A moment bootstrap for the extended Hubbard model on the dimerized chain at n = 2/3

Spin-½ electrons move on an infinite one-dimensional lattice with sites A and B in each cell. Each cell's bonds, with the far end's cell offset in brackets, are of two types:
  α (strong): A–B, with t = 1, V = 1
  β (weak): B–A(1), with t = 0.5, V = 0.5
Each site has two bonds.

  H = Σ_bonds [−t T_ij + V n_i n_j] + Σ_sites U d_i,

with T_ij = Σ_σ (c†_iσ c_jσ + h.c.), n_i = n_i↑ + n_i↓ and d_i = n_i↑ n_i↓. Here U = 2. There are n = 2/3 electrons per site, or 4/3 per cell, and e is the ground-state energy per site. Which families of operators raise the lower bound on e most?

Bounds on e are rounded outwards (lower ones down, upper ones up). Gaps and percentages come from the rounded bounds.

For any operators O_a, the matrix ⟨O_a† O_b⟩ is positive semidefinite. The expectation values (moments) of a ground state averaged over the symmetries of H obey this. So the least energy of all symmetric moments that do, and that have the given density, is a lower bound, which a sum of squares certifies. Sites are named by position, so B1 is site B of cell 1. The equation of motion
  [c↑(A1), H] = −0.5 c↑(B0) + 2 n↓(A1) c↑(A1) − c↑(B1) + 0.5 n(B0) c↑(A1) + n(B1) c↑(A1)
suggests which O to try.

Positive density matrices on single bonds, kept throughout, give e ≥ −0.71007. At that optimum the amplitudes g = ⟨c†_i↑ c_j↑⟩ around a site have Σg² = 2 × 0.33276² ≈ 0.221, about at Pauli's limit ⟨n↑⟩(1 − ⟨n↑⟩) = 0.333 × 0.667 ≈ 0.222. Operators are taken from windows: those of radius 0 to 4, counted in bonds, around the sites B0 A1 hold 2, 4, 6, 8 and 10 sites. Taking as O every c_i and c†_i in the largest window gives −0.58892. That optimum has Σg² = 0.305² + 0.247² ≈ 0.154. The site is empty, spin up, spin down or doubly occupied with probabilities 0.370, 0.2965, 0.2965 and 0.037, for which Cauchy–Schwarz allows 0.2965(√0.370 + √0.037)² ≈ 0.190. Adding b_iσ = (2n_i,−σ − 1)c_iσ gives −0.56371. With windows of radius 0, 1, 2, 3 and 4 this bound is −0.71007, −0.59172, −0.58442, −0.56676 and −0.56371.

Upper bounds come from trial states. Uncorrelated sites, filled at random so as to minimize just the on-site terms, have energy 1/3. A Hartree–Fock state in a tripled cell (local spins up to 0.19, hardly any net spin, densities that differ by up to 0.13 on equivalent sites) gives e ≤ −0.43249. Matrix-product states of bond dimension 16, 40 and 100 give e ≤ −0.46326, −0.46578 and −0.46624. A gap is the distance from a lower bound to −0.46624, relative to the energy 1/3 + 0.46624 ≈ 0.79957 gained over the uncorrelated sites.

Each round now tries every remaining family and keeps the best. One-site operators fill the window of radius 3, and the others that of radius 2, which has 5 bonds. Here a pair i, j is a bond; a triple i, j, k is any three connected sites; l is two bonds from i; ñ_i = n_i − 1; S is the spin. Adjoints and all spin components are included. The 3-site ρ is the density matrix of the sites A0 B0 A1. A ground state also has ⟨[H, O]⟩ = 0, which is tried for number-conserving O of low degree whose equation needs no new moments. Each entry is the rise of the rounded lower bound, in percent of the distance 0.09747 from −0.56371 to the upper bound, and 0 stands for anything under 0.05.
family | new moments at first | round 1 | round 2 | round 3 | round 4 | round 5 | round 6
{n_i, n_i², S_i, c†_i c_j} | 81 | 29.8 | 4.8 | 0.8 | 0.1 | 0 | 0.1
{c_i c_i, c_i c_j} | 27 | 0.2 | 0 | 0 | 0 | 0 | 0
ñ_i c_j | 61 | 50.4 | kept | kept | kept | kept | kept
S_i c_j | 74 | 9.5 | 13.7 | kept | kept | kept | kept
c†_i c_j c_j | 60 | 0.1 | 4.2 | 4.1 | 2.2 | kept | kept
S_i S_j | 14 | 0 | 0 | 0 | 0 | 0 | 0
ñ_i ñ_j | 6 | 0 | 0 | 0 | 0 | 0 | 0
S_i b_j | 74 | 1.4 | 2.0 | 1.8 | 0.9 | 0.4 | 0.4
ñ_i ñ_j c_k | 144 | 0 | 7.7 | 4.1 | 1.7 | 1.4 | 1.3
S_i c_l | 65 | 0.2 | 1.6 | 3.6 | 2.2 | 1.5 | kept
3-site ρ | 74 | 46.5 | 12.7 | 6.5 | kept | kept | kept
⟨[H, O]⟩ = 0 | 0 | no equations | 0.2 | 0.3 | 0.2 | 0.4 | 0.4
Once ñ_i c_j is in, the gain from ñ_i ñ_j c_k grows from 0% to 7.7%. Most of what 3-site ρ offered in round 1 is also supplied by ñ_i c_j. Most of what {n_i, n_i², S_i, c†_i c_j} offered in round 1 is also supplied by ñ_i c_j.

In the ladder each row adds to those above it. The last columns are some uncertified means at one optimum. Sums and limits use their unrounded values.
added | moments | largest matrix | seconds for this solve alone | lower bound | gap | d_i | T_ij on α | n_i n_j on α | T_ij on β | n_i n_j on β | Σg² | its Cauchy–Schwarz limit
bonds only | 18 | 4 | <0.1 | −0.71007 | 30% | 0.076 | 1.331 | 0.181 | 1.331 | 0.181 | 0.221 | 0.216
c_i | 29 | 10 | <0.1 | −0.58892 | 15% | 0.037 | 1.221 | 0.259 | 0.988 | 0.259 | 0.154 | 0.190
b_i | 55 | 20 | <0.1 | −0.56371 | 12% | 0.072 | 1.250 | 0.189 | 0.899 | 0.189 | 0.148 | 0.214
ñ_i c_j | 116 | 30 | <0.1 | −0.51459 | 6.0% | 0.063 | 1.234 | 0.213 | 0.802 | 0.279 | 0.135 | 0.210
S_i c_j | 211 | 40 | 0.1 | −0.50121 | 4.4% | 0.064 | 1.217 | 0.227 | 0.853 | 0.313 | 0.138 | 0.210
3-site ρ | 260 | 40 | 0.2 | −0.49489 | 3.6% | 0.067 | 1.224 | 0.229 | 0.848 | 0.327 | 0.139 | 0.211
c†_i c_j c_j | 349 | 50 | 0.2 | −0.49273 | 3.3% | 0.068 | 1.223 | 0.229 | 0.850 | 0.326 | 0.139 | 0.212
S_i c_l | 461 | 58 | 0.3 | −0.49123 | 3.1% | 0.068 | 1.223 | 0.231 | 0.850 | 0.324 | 0.139 | 0.212
ñ_i ñ_j c_k | 645 | 70 | 0.8 | −0.48993 | 3.0% | 0.068 | 1.223 | 0.231 | 0.847 | 0.329 | 0.138 | 0.212
all the others at once | 960 | 80 | 1 | −0.48885 | 2.8% | 0.070 | 1.230 | 0.232 | 0.848 | 0.330 | 0.139 | 0.213

From the bound −0.48993 after round 6, leaving out c_i costs 0.02273; ñ_i c_j costs 0.00843; b_i costs 0.00511; S_i c_j costs 0.00499; 3-site ρ costs 0.00198; S_i c_l costs 0.00145; c†_i c_j c_j costs 0.00133; ñ_i ñ_j c_k costs 0.00130.

The gap 0.02261 of the best bound splits among the terms of H by the difference of their uncertified means:
term | coefficient per site | mean in the bound | in the best trial state | part of the gap
d_i | 2 | 0.0697 | 0.0721 | 0.005
T_ij on α bonds | −0.5 | 1.2298 | 1.2335 | −0.002
n_i n_j on α bonds | 0.5 | 0.2324 | 0.2357 | 0.002
T_ij on β bonds | −0.25 | 0.8478 | 0.7951 | 0.013
n_i n_j on β bonds | 0.25 | 0.3301 | 0.3488 | 0.005

Result: −0.48885 ≤ e ≤ −0.46624, a gap of 2.8%. The best mean-field energy found, −0.43249, is too high by 0.03375 to 0.05636.